Sums of squares for the gap of an anisotropic spin-½ ladder with an exact ground state

On an infinite chain with the rung singlet |s⟩ and the rung triplets |+⟩, |0⟩, |−⟩, Ω has amplitudes ⋯A(s₁)A(s₂)⋯, where
A(s) = [[1,0], [0,1]]
A(+) = [[0,2], [0,0]]
A(0) = [[4,0], [0,−4]]
A(−) = [[0,0], [−1,0]]
In H = Σhᵢ, each h projects 2 adjacent sites on the kernel of their density matrix in Ω. Bound the bulk gap Δ.

All bounds are rounded outwards (lower ones down, upper ones up). The percentage width comes from the printed bounds, as does the factor after “at least”, which is rounded down.

The entries of A(s₁)A(s₂) give the 2-site states that occur in Ω:
(1,1): |ss⟩ + 4|s0⟩ − 2|+−⟩ + 4|0s⟩ + 16|00⟩
(1,2): 2|s+⟩ + 2|+s⟩ − 8|+0⟩ + 8|0+⟩
(2,1): −|s−⟩ + 4|0−⟩ − |−s⟩ − 4|−0⟩
(2,2): |ss⟩ − 4|s0⟩ − 4|0s⟩ + 16|00⟩ − 2|−+⟩
They span 4 of 16 dimensions. Products of length 1 span all 2×2 matrices and 2 sites have exactly 4 zero-energy states. So on any longer stretch those differ only by their end indices, and Ω is the infinite chain's only one. The range of h, split into the parts P that it does not mix, is the orthogonal complement, spanned by these orthogonal vectors (squared norms in brackets):
P₁: φ₁ = |++⟩ (1)
P₂: φ₂ = |−−⟩ (1)
P₃: φ₃ = |s0⟩ − |0s⟩ (2); φ₄ = 2|ss⟩ + |+−⟩ + |−+⟩ (6); φ₅ = |s0⟩ + 4|+−⟩ + |0s⟩ − 4|−+⟩ (34); φ₆ = 16|ss⟩ − 16|+−⟩ − 3|00⟩ − 16|−+⟩ (777)
P₄: φ₇ = |s+⟩ − |+s⟩ (2); φ₈ = |+0⟩ + |0+⟩ (2); φ₉ = 4|s+⟩ + 4|+s⟩ + |+0⟩ − |0+⟩ (34)
P₅: φ₁₀ = |s−⟩ − |−s⟩ (2); φ₁₁ = |0−⟩ + |−0⟩ (2); φ₁₂ = 4|s−⟩ + |0−⟩ + 4|−s⟩ − |−0⟩ (34)

The transfer map E(X) = ΣA(s)XA(s)ᵀ is [[17,4], [1,17]] on X₁₁,X₂₂ and −15 on X₁₂ (likewise transposed). From (x + 15)²(x − 15)(x − 19) = 0 its top eigenvalue is λ = 19, with left eigenvector L = diag(1, 2) and right R = diag(2, 1). The next in modulus is 15, so the correlation length is 4.23.

Upper bound. Superpose, with phases zˣ = e^(ikx), the states in which site x has B in place of A, where B(s) = e₁₁, B(+) = 0, B(0) = 4e₁₁, B(−) = −e₂₁ in matrix units eᵢⱼ. A term of H feels only the copies with B under it, and each φ with N ≠ 0 contributes:
φ | N = ⟨φ|BA + zAB⟩ | tr(N†LNR)/‖φ‖²
φ₄ | 2e₁₁ − 2e₂₂ | 8/3
φ₅ | 8e₁₁ + 8e₂₂ | 128/17
φ₆ | −32e₁₁ + 32e₂₂ | 4096/777
φ₇ | 2e₁₂ | 2
φ₈ | 8e₁₂ | 32
φ₁₀ | e₂₁ | 2
φ₁₁ | −4e₂₁ | 32
The sum 83.468, over λ²tr(LR) = 1444, is the energy per site: 0.057803 at k = 0. Less their component 1/2 along Ω, copies 0,1,2,3 sites apart overlap by 1/4, 15/76, 225/1444, 0.123, and the Fourier sum of all overlaps is the squared norm per site, 17/8. So Δ ≤ 0.0273. The single mode Σₓe^(ikx)(Oₓ − ⟨O⟩)Ω with O = |0⟩⟨s| and k = 0 gives 0.0285. Optimizing B on 1, 2, 3, 4 sites (12, 48, 192, 768 parameters, 5 s) gives Δ ≤ 0.0269, 0.0266, 0.0263, 0.0261 at k = 0.

Lower bounds. Let εₘ be the least nonzero level of m consecutive terms with open ends. Terms more than 1 apart commute, so their products are ≥ 0, and ‖h‖ ≤ 1. Squaring the block and adding its translates, as Knabe did, then gives Δ ≥ (mεₘ − 1)/(m − 1), which no length below makes positive. More flexibly, a semidefinite program makes Σᵢⱼhᵢhⱼ/(m − |i − j|) − γΣhᵢ/m + Y⊗1 − 1⊗Y ≥ 0 on the block, where Y acts on the excited states of m − 1 terms, within each class of strings that they connect. Over all translates Y cancels and only distant products are missing, so H² ≥ γH and Δ ≥ γ.
m | largest matrix | εₘ ≥ | unknowns in Y | γ | seconds
2 | 20 | 0.4821 | 24 | fails (≈ −0.0031) | 0.04
3 | 70 | 0.2785 | 425 | 0.00608 | 0.4
4 | 252 | 0.1820 | 6312 | 0.0111 | 64

What mattered at m = 3. Each version of that inequality is limited by a worst block state (uncertified), whose products at distance 0, 1, … add up to about the best γ, in units of its energy. With Y = 0 it has 25, 50, 25% of its energy on successive terms, whereas Y forces equal shares.
version | % of its energy in the leading parts of h | products by distance | γ
Y = 0 | P₃: 66, P₄: 17, P₅: 17, the rest: <1 | 1.000, −1.082, 0.0003 | none
no products beyond distance 1 | P₃: 57.1, P₄: 21.4, P₅: 21.4, the rest: 0.1 | 1.0000, −0.9994 | 0.000586
full | P₃: 52, P₄: 24, P₅: 24, the rest: <1 | 1.0000, −0.9959, 0.0019 | 0.00608
The best trial state puts <1, <1, 18, 41, 41% of its energy in P₁, P₂, P₃, P₄, P₅.

So 0.0111 ≤ Δ ≤ 0.0261, a width of 57% of the upper bound. The level ε₄ exceeds Δ by a factor of at least 6.9. A ring of 7 sites has gap 0.0188 (uncertified).